Effective mass along ∇y from the ground state's density, in a base-centred orthorhombic lattice with space group Aea2

In the infinite continuum, H = −∇² + (∇²√ρ)/√ρ has ground state √ρ, where

ρ = 1 − 0.7 C₁ − 0.5 C₂ + 0.7 C₃
C₁ = cos x cos y cos z
C₂ = cos x cos y sin z
C₃ = sin 2x sin y sin z

The coordinates are the phases of the reciprocal basis vectors, in which ∇² = ∂x² + 1.5∂y² + 2∂z². For small k along ∇y the lowest band is φ|k|². Bound φ = m/m*, which is also a mean-field condensate's superfluid fraction at this density.

Bounds are rounded outwards (lower ones down, upper ones up). Percentages come from the printed numbers.

For periodic u, the state √ρ exp(iκ(y + u)) has energy κ²J, where J = ⟨ρ|∇(y + u)|²⟩ is a mean over the cell. The best u is exact to order κ², so φ = min J/1.5. Subdividing the cell proves 0.13 ≤ ρ ≤ 1.87, so φ ≥ 0.13. By Cauchy–Schwarz, any conserved current also gives a lower bound. A uniform one gives φ ≥ 1/⟨1/ρ⟩ ≥ 0.78, and straight streamlines (Leggett) the mean of each line's harmonic mean, φ ≥ 0.81. At fixed y, ρ averages to 1, so no u(y) improves on φ ≤ 1.

Any u has a residual r = ∇·ρ∇(y + u), and correcting it would lower J by exactly ⟨r (−∇·ρ∇)⁻¹ r⟩. Replacing ρ there by its extremes puts the minimum between J − R/0.13 and J − R/1.87, where R = ⟨r (−∇²)⁻¹ r⟩. These 23 waves are needed, with −∇²f = tf:

wave | t | mean square
f₁ = cos x sin y sin z | 4.5 | 1/8
f₂ = cos x sin y cos z | 4.5 | 1/8
f₃ = sin 2x cos y sin z | 7.5 | 1/8
f₄ = sin x | 1 | 1/2
f₅ = sin 2y | 6 | 1/2
f₆ = sin x cos 2y | 7 | 1/4
f₇ = sin 3x | 9 | 1/2
f₈ = sin x sin 2z | 9 | 1/4
f₉ = sin x cos 2z | 9 | 1/4
f₁₀ = cos 2x sin 2y | 10 | 1/4
f₁₁ = sin 2y sin 2z | 14 | 1/4
f₁₂ = sin 2y cos 2z | 14 | 1/4
f₁₃ = sin 3x cos 2y | 15 | 1/4
f₁₄ = sin x cos 2y sin 2z | 15 | 1/8
f₁₅ = sin x cos 2y cos 2z | 15 | 1/8
f₁₆ = sin 3x sin 2z | 17 | 1/4
f₁₇ = sin 3x cos 2z | 17 | 1/4
f₁₈ = cos 2x sin 2y sin 2z | 18 | 1/8
f₁₉ = cos 2x sin 2y cos 2z | 18 | 1/8
f₂₀ = cos 4x sin 2y | 22 | 1/4
f₂₁ = sin 3x cos 2y sin 2z | 23 | 1/8
f₂₂ = sin 3x cos 2y cos 2z | 23 | 1/8
f₂₃ = cos 4x sin 2y cos 2z | 30 | 1/8

∇y·∇C₁ = −1.5 f₂, ∇y·∇C₂ = −1.5 f₁ and ∇y·∇C₃ = 1.5 f₃. So u = 0 has r = 0.75 f₁ + 1.05 f₂ + 1.05 f₃ and R = 0.75²×(1/8)/4.5 + 1.05²×(1/8)/4.5 + 1.05²×(1/8)/7.5 ≈ 0.06463, giving 0.668 ≤ φ ≤ 0.977, which gains nothing from below. Next vary u in f₁, f₂ and f₃.

−∇·(C₁∇f₁) = (7/8) f₁₁ + (9/8) f₁₈
−∇·(C₂∇f₁) = (3/8) f₅ + (5/8) f₁₀ − (7/8) f₁₂ − (9/8) f₁₉
−∇·(C₃∇f₁) = −(1/8) f₄ − (1/4) f₆ + (3/8) f₇ − (3/8) f₉ − (3/4) f₁₃ + (3/4) f₁₅ − (7/8) f₁₇ + (5/4) f₂₂
−∇·(C₁∇f₂) = (3/8) f₅ + (5/8) f₁₀ + (7/8) f₁₂ + (9/8) f₁₉
−∇·(C₂∇f₂) = (7/8) f₁₁ + (9/8) f₁₈
−∇·(C₃∇f₂) = (3/8) f₈ − (3/4) f₁₄ + (7/8) f₁₆ − (5/4) f₂₁
−∇·(C₁∇f₃) = (3/4) f₈ + (9/8) f₁₄ + (5/4) f₁₆ + (13/8) f₂₁
−∇·(C₂∇f₃) = (1/4) f₄ + (5/8) f₆ + (3/4) f₇ − (3/4) f₉ + (9/8) f₁₃ − (9/8) f₁₅ − (5/4) f₁₇ − (13/8) f₂₂
−∇·(C₃∇f₃) = (3/8) f₅ − (7/8) f₁₂ − (11/8) f₂₀ + (15/8) f₂₃

With coefficients c₁, c₂ and c₃, J = 1.5 − 0.1875 c₁ − 0.2625 c₂ − 0.2625 c₃ + 0.5625 c₁² + 0.5625 c₂² + 0.9375 c₃². Near its minimum, u = 0.17 f₁ + 0.23 f₂ + 0.14 f₃ has J ≈ 1.4354 and
r = −0.015 f₁ + 0.015 f₂ + 0.032375 f₄ + 0.0555 f₅ + 0.0735 f₆ + 0.007875 f₇ + 0.013125 f₈ − 0.007875 f₉ + 0.15375 f₁₀ + 0.20475 f₁₁ + 0.15225 f₁₂ + 0.168 f₁₃ + 0.231 f₁₄ − 0.168 f₁₅ − 0.018375 f₁₆ + 0.016625 f₁₇ + 0.26325 f₁₈ + 0.0855 f₁₉ + 0.13475 f₂₀ + 0.3605 f₂₁ − 0.2625 f₂₂ − 0.18375 f₂₃.
Then R ≈ 0.00587 (its largest parts being 13% from f₁₁, 12% from f₂₁ and 10% from f₁₀), so 0.926 ≤ φ ≤ 0.955. The best u has the symmetry of ∇y·∇ρ, and all such waves up to a cutoff give:

symmetrized waves in u | J/1.5 ≤ | φ ≥ | φ ≤ | width/(1 − φ) | time
7 with t ≤ 7.5 | 0.957 | 0.930 | 0.955 | 52% | 0.9 ms
18 with t ≤ 15 | 0.955 | 0.940 | 0.954 | 29% | 0.8 ms
40 with t ≤ 25 | 0.9524 | 0.9484 | 0.9521 | 7.6% | 0.9 ms
89 with t ≤ 42 | 0.95182 | 0.95078 | 0.95175 | 2.0% | 10 ms
198 with t ≤ 76.5 | 0.95163 | 0.95145 | 0.95162 | 0.35% | 14 ms
436 with t ≤ 127.5 | 0.951592 | 0.951568 | 0.951590 | 0.045% | 69 ms

So 1.050872 ≤ m*/m ≤ 1.050898. Second order in ρ − 1 gives 1 − 0.06463/1.5, which is provably too high, by about 11% of 1 − φ. Along ∇x, φ lies in [0.9411, 0.9413], so that direction is heavier. Along ∇z, φ lies in [0.9359, 0.9361], so that direction is heavier.

Changing the modulation gives:

ρ | second order | certified φ
1 − 0.35 C₁ − 0.25 C₂ + 0.35 C₃ | 0.9892 | [0.9889, 0.9890]
1 − 0.5 C₂ + 0.7 C₃ | 0.9773 | [0.9755, 0.9756]
1 − 0.7 C₁ + 0.7 C₃ | 0.9673 | [0.9649, 0.9650]
1 − 0.7 C₁ − 0.5 C₂ | 0.9692 | [0.9668, 0.9669]